Rydberg blockade on a 21-site patch of the square lattice, at detuning Δ = 0

21 atoms sit on a square grid of spacing 1 (dots are empty):
  1  .  .  .
  2  3  .  .
  4  5  .  .
  6  7  8  9
  . 10 11 12
 13 14 15 16
 17 18  .  .
 19 20  .  .
 21  .  .  .
A radius of 2.1 blockades 67 pairs. No such pair may be doubly excited. In units of half the Rabi frequency, H = −Σ σˣᵢ − Δk on the allowed configurations, where k counts excited atoms and Δ = 0. Bound the lowest energy E₀.

Bounds, including those on Hψ/ψ, ⟨k⟩ and the cliques' levels, are rounded outwards (lower ones down, upper ones up). Widths come from the printed bounds.

Keeping the blockade only inside the cliques {1,2,3,4}, {5,6,7,8,10}, {9,11,12,16}, {13,14,15,18}, {17,19,20,21} enlarges the space, which can only lower the energy. Each clique is then a superatom whose drive grows as √size, with lowest level −√5 > −2.237 and −√4 = −2, so E₀ ≥ −2.237 − 4×2 = −10.237.

Off-diagonal elements are ≤ 0, so E₀ ≥ min Hψ/ψ for any ψ > 0 (Barta). The N(k) configurations with k excitations leave at most F(k) atoms free to be excited. Take ψ = 0.48ᵏ. Then Hψ/ψ (last column) is lowest for an excited set that leaves the most free:
k | N | such a set | its free atoms | F | −k/0.48 − 0.48F ≥
0 | 1 | {} | {1…21} | 21 | −10.08
1 | 21 | {1} | {5…21} | 17 | −10.25
2 | 143 | {1,21} | {5…16,18} | 13 | −10.41
3 | 376 | {1,5,9} | {13,14,15,17…21} | 8 | −10.09
4 | 331 | {1,5,9,15} | {17,19,20,21} | 4 | −10.26
5 | 68 | {1,5,9,13,20} | {} | 0 | −10.42
So this ψ gives E₀ ≥ −10.42. From above, ψ = 0.45ᵏ weights the rows by N×0.2025ᵏ ≈ 1, 4.25, 5.86, 3.12, 0.557, 0.0232. The unrounded weights give ⟨k⟩ ≥ 1.868, so E₀ ≤ −(2/0.45)⟨k⟩ ≤ −8.30.

Now let ψ be any function of k. Barta gives E₀ ≥ −10.25 if every ratio r(k) = ψ(k+1)/ψ(k) has F(k)r(k) ≤ 10.25 − k/r(k−1). Rounding each down:
  r(0) = 10.25/21 → 0.488
  r(1) = (10.25 − 1/0.488)/17 → 0.4824
  r(2) = (10.25 − 2/0.4824)/13 → 0.4695
  r(3) = (10.25 − 3/0.4695)/8 → 0.4825
  r(4) = (10.25 − 4/0.4825)/4 → 0.4899
and finally 10.25 − 5/0.4899 ≈ 0.044 ≥ 0. This is a tridiagonal eigenproblem with squared off-diagonals (k+1)F(k) = 21, 34, 39, 32, 20. Rayleigh's upper bound replaces F(k) by its mean (k+1)N(k+1)/N(k), giving 21, 2²×143/21 ≈ 27.2, 3²×376/143 ≈ 23.7, 4²×331/376 ≈ 14.1, 5²×68/331 ≈ 5.14.

Or each excited atom brings its own factor:
atoms | neighbours | factor | true occupation ≈
1, 21 | 1: {2,3,4} | 0.52 | 0.22
2, 19 | 2: {1,3,4,5,6} | 0.47 | 0.08
3, 20 | 3: {1,2,4,5,7} | 0.52 | 0.10
9, 16 | 9: {7,8,11,12,16} | 0.53 | 0.13
4, 17 | 4: {1,2,3,5,6,7} | 0.47 | 0.06
12 | 12: {8,9,10,11,15,16} | 0.53 | 0.09
5, 18 | 5: {2,3,4,6,7,8,10} | 0.52 | 0.09
6, 13 | 6: {2,4,5,7,8,10,13} | 0.52 | 0.10
8, 15 | 8: {5,6,7,9,10,11,12,15} | 0.44 | 0.06
11 | 11: {7,8,9,10,12,14,15,16} | 0.41 | 0.05
7, 14 | 7: {3,4,5,6,8,9,10,11,14} | 0.44 | 0.06
10 | 10: {5,6,7,8,11…15,18} | 0.25 | 0.04
Of the 940 configurations, none is worse than the first of these three:
  {4,9,10,17} excited, none free: −2/0.47 − 1/0.53 − 1/0.25 ≥ −10.143
  {2,9,10,17} excited, none free: −2/0.47 − 1/0.53 − 1/0.25 ≥ −10.143
  {2,9,10,19} excited, none free: −2/0.47 − 1/0.53 − 1/0.25 ≥ −10.143
So E₀ ≥ −10.143, against −10.42 with one factor.

Barta's and Rayleigh's bounds, each optimized separately, with parameters counted after symmetry and widths relative to the 8.4925 that driving provably gains:
  ψ(k), from the two tridiagonal eigenvalues (5 parameters): [−10.2485, −8.3290], 23%
  a factor per excited atom (12 parameters): [−10.0915, −8.4457], 19%
  × a function of k (16 parameters): [−9.5290, −8.4571], 13%
  × a factor per free atom (27 parameters, 0.1 s): [−8.6509, −8.4904], 1.9%
  × pair factors at distance 2 in the blockade graph (56 parameters, 0.3 s): [−8.5662, −8.4909], 0.89%
  eigenvector (all 940 configurations): [−8.4926, −8.4925]

Elsewhere ψ(k) gives [−4.35, −3.94] at Δ = −4, [−16.30, −13.33] at Δ = 2 and [−101.00, −100.25] at Δ = 20. For large Δ the ends approach −5Δ − 20/Δ and −5Δ − 5.14/Δ.